Hydrogen in a hard sphere with an electric field and a magnetic field

In atomic units and without spin, H = ½(p + A)² − 1/r + 0.08z, with A = 0.2(−y, x, 0), in the continuum ball r < 6, with ψ = 0 at its wall. Enclose E, the lowest level with L_z = 0. Levels are counted within that sector.

Bounds are rounded outwards (lower ones and floors down, upper ones up). Gaps come from the printed numbers.

Split off U = 0.08z + 0.02(x² + y²), which is at least −0.48 in the ball. The rest, including 0.2L_z, separates, and local energies bound its first levels:
level | orbital | at least | with U = −0.48
1 | 1s | −0.4993 | −0.9793
2 | 2p | −0.0556 | −0.5356
3 | 2s | 0.0127 | −0.4673
4 | 3d | 0.1803 | −0.2997
5 | 4f | 0.4215 | −0.0585

Try f = (6 − r)Y(0, 0), where Y(ℓ, m) are normalized spherical harmonics with Condon–Shortley signs.
  zY(0, 0) = r[(√3/3)Y(1, 0)], and ⟨r⟩ = 3.
  (x² + y²)Y(0, 0) = r²[(2/3)Y(0, 0) − (2√5/15)Y(2, 0)], and ⟨r²⟩ = 72/7.
With ⟨½p²⟩ = 5/36 and ⟨1/r⟩ = 5/12, E ≤ 5/36 − 5/12 + 24/175 ≤ −0.1406, and the variance is 0.1571. Temple's bound E ≥ ⟨H⟩ − variance/(ρ − ⟨H⟩) needs a floor ρ under level 2 but above ⟨H⟩, and −0.5356 is too low.

To raise it, replace U by sU − 0.48(1 − s), so that every level rises with s. A floor ρ for one level then stays valid at larger s. There, each negative root of (H − ρ)v = μ(H − ρ)²v in a basis gives a floor ρ + 1/μ for one of the levels below (Lehmann). With 105 polynomials, and each s chosen beforehand from their Ritz values:
s | floor used | new floors, from level 1 | seconds, given the matrices
0.35 | −0.0585 for level 5 | −0.7999, −0.3672, −0.2277, −0.0905 | 0.01
0.5 | −0.0905 for level 4 | −0.7241, −0.3056, −0.1233 | 0.005
0.95 | −0.1233 for level 3 | −0.5008, −0.1392 | 0.005
With ρ = −0.1392 as the floor for level 2, the single function f gives about −0.140635 − 0.1571/0.001435, so E ≥ −110. Four orthogonal functions, each normalized, do better:
function | row of H | row of H² | coefficient
(6 − r)Y(0, 0) | −0.1406, 0.3112, 0.1481, 0 | 0.1769, −0.0328, 0.0139, 0.0619 | 5
(6 − r)(r − 3)Y(0, 0) | 0.3112, 0.1600, 0.0980, 0.1265 | −0.0328, 0.4917, 0.1002, 0.1683 | −2
r(6 − r)Y(1, 0) | 0.1481, 0.0980, 0.1200, 0.2279 | 0.0139, 0.1002, 0.1459, 0.2910 | −2
r(6 − r)(r − 15/4)Y(1, 0) | 0, 0.1265, 0.2279, 0.6472 | 0.0619, 0.1683, 0.2910, 1.0660 | 1
That mixture has ⟨H⟩ ≈ −11.5674/34 ≈ −0.3402, ⟨H²⟩ ≈ 8.0003/34 ≈ 0.2353 and variance 0.120, so −0.94 ≤ E ≤ −0.34.

Lehmann's lower bound is Temple's for the best mixture. Here it and Ritz's upper bound use polynomials in r, x, y and z that vanish at the wall, and Δ ≈ 0.354 is the distance to level 2.
degree | functions | Lehmann from −0.1392 | Ritz | gap/Δ | seconds, given the matrices
1 | 1 | −110 | 0 | 310 | 0.004
2 | 3 | −1.01 | −0.34 | 1.9 | 0.004
3 | 6 | −0.74 | −0.44 | 0.85 | 0.004
4 | 10 | −0.568 | −0.471 | 0.27 | 0.004
5 | 15 | −0.487 | −0.475 | 0.034 | 0.004
7 | 28 | −0.476342 | −0.476282 | 1.7e-4 | 0.005
9 | 45 | −0.47628395 | −0.47628373 | 6.2e-7 | 0.006
The first floor, −0.5356, is below E itself.

The best function has ⟨z⟩ ≈ −0.317 (f has 0) and ⟨x² + y²⟩ ≈ 1.68 (f has 6.86), and its largest weights are 0.9715 on Y(0, 0), 0.0250 on Y(1, 0), 0.0032 on Y(2, 0), 2.7e-4 on Y(3, 0) and 2.6e-5 on Y(4, 0) (uncertified).

Scaling the applied fields:
factor | steps in s | level 2's floor before | after | lower | upper
0.1 | 1 | −0.1036 | −0.0577 | −0.499023 | −0.499022
0.3 | 2 | −0.1996 | −0.0701 | −0.497006 | −0.497005
0.7 | 3 | −0.3916 | −0.1001 | −0.487442 | −0.487441
1 | 3 | −0.5356 | −0.1392 | −0.476284 | −0.476283
1.3 | 5 | −0.6796 | −0.1439 | −0.462640 | −0.462639